Rydberg blockade on a rhombic dodecahedron, at detuning Δ = 0

Among 14 atoms, the blockaded pairs are the path 1–2–…–13, 1–4, 1–6, 2–7, 2–13, 3–12, 4–11, 5–10, 6–9, 8–13, 8–14, 10–14, 12–14. No such pair may be doubly excited. In units of half the Rabi frequency, H = −Σ σˣᵢ − Δk on the allowed configurations, where k counts excited atoms and Δ = 0. Bound the lowest energy E₀.

Bounds, including those on Hψ/ψ, ⟨k⟩ and the cliques' levels, are rounded outwards (lower ones down, upper ones up). Widths come from the printed bounds.

Keeping the blockade only inside the cliques {1,2}, {3,4}, {5}, {6,7}, {8,13}, {9,10}, {11}, {12,14} enlarges the space, which can only lower the energy. Each clique is then a superatom whose drive grows as √size, with lowest level −√2 > −1.415 and −√1 = −1, so E₀ ≥ −6×1.415 − 2×1 = −10.49.

Off-diagonal elements are ≤ 0, so E₀ ≥ min Hψ/ψ for any ψ > 0 (Barta). The N(k) configurations with k excitations leave at most F(k) atoms free to be excited. Take ψ = 0.76ᵏ. Then Hψ/ψ (last column) is lowest for an excited set that leaves the most free:
k | N | such a set | its free atoms | F | −k/0.76 − 0.76F ≥
0 | 1 | {} | {1…14} | 14 | −10.64
1 | 14 | {1} | {3,5,7…14} | 10 | −8.92
2 | 67 | {1,3} | {5,7…11,13,14} | 8 | −8.72
3 | 136 | {1,3,5} | {7,8,9,11,13,14} | 6 | −8.51
4 | 129 | {1,3,5,11} | {7,8,9,13,14} | 5 | −9.07
5 | 68 | {1,3,5,7,9} | {11,13,14} | 3 | −8.86
6 | 29 | {1,3,5,7,9,11} | {13,14} | 2 | −9.42
7 | 8 | {1,3,5,7,9,11,13} | {14} | 1 | −9.98
8 | 1 | {1,3,5,7,9,11,13,14} | {} | 0 | −10.53
So this ψ gives E₀ ≥ −10.64. From above, ψ = 0.7ᵏ weights the rows by N×0.49ᵏ ≈ 1, 6.86, 16.1, 16.0, 7.44, 1.92, 0.401, 0.0543, 0.00332. The unrounded weights give ⟨k⟩ ≥ 2.596, so E₀ ≤ −(2/0.7)⟨k⟩ ≤ −7.41.

Now let ψ be any function of k. Barta gives E₀ ≥ −8.85 if every ratio r(k) = ψ(k+1)/ψ(k) has F(k)r(k) ≤ 8.85 − k/r(k−1). Rounding each down:
  r(0) = 8.85/14 → 0.6321
  r(1) = (8.85 − 1/0.6321)/10 → 0.7267
  r(2) = (8.85 − 2/0.7267)/8 → 0.7622
  r(3) = (8.85 − 3/0.7622)/6 → 0.819
  r(4) = (8.85 − 4/0.819)/5 → 0.7931
  r(5) = (8.85 − 5/0.7931)/3 → 0.8485
  r(6) = (8.85 − 6/0.8485)/2 → 0.8893
  r(7) = (8.85 − 7/0.8893)/1 → 0.9786
and finally 8.85 − 8/0.9786 ≈ 0.68 ≥ 0. This is a tridiagonal eigenproblem with squared off-diagonals (k+1)F(k) = 14, 20, 24, 24, 25, 18, 14, 8. Rayleigh's upper bound replaces F(k) by its mean (k+1)N(k+1)/N(k), giving 14, 2²×67/14 ≈ 19.1, 3²×136/67 ≈ 18.3, 4²×129/136 ≈ 15.2, 5²×68/129 ≈ 13.2, 6²×29/68 ≈ 15.4, 7²×8/29 ≈ 13.5, 8²×1/8 ≈ 8.00.

Or each excited atom brings its own factor:
atoms | neighbours | factor | true occupation ≈
1, 3, 5, 7, 9, 11, 13, 14 | 1: {2,4,6} | 0.8 | 0.45
2, 4, 6, 8, 10, 12 | 2: {1,3,7,13} | 0.6 | 0.01
Of the 453 configurations, none is worse than the first of these three:
  none excited, all free: −8×0.8 − 6×0.6 ≥ −10.000
  {2,4,6,8,10,12} excited, none free: −6/0.6 ≥ −10.000
  {1,3,5,7,9,11,13,14} excited, none free: −8/0.8 ≥ −10.000
So E₀ ≥ −10.000, against −10.64 with one factor.

Barta's and Rayleigh's bounds, each optimized separately, with parameters counted after symmetry and widths relative to the 8.1246 that driving provably gains:
  ψ(k), from the two tridiagonal eigenvalues (8 parameters): [−8.8488, −7.5480], 16%
  a factor per excited atom (2 parameters): [−10.0000, −8.1131], 23%
  × a function of k (9 parameters): [−8.6574, −8.1186], 6.6%
  × a factor per free atom (11 parameters): [−8.2244, −8.1234], 1.2%
  × second-neighbour pair factors (14 parameters): [−8.1761, −8.1236], 0.65%
  eigenvector (all 453 configurations): [−8.1247, −8.1246]

Elsewhere ψ(k) gives [−2.95, −2.87] at Δ = −4, [−19.37, −19.14] at Δ = 2 and [−160.40, −160.39] at Δ = 20. For large Δ the ends approach −8Δ − 8/Δ and −8Δ − 8.00/Δ.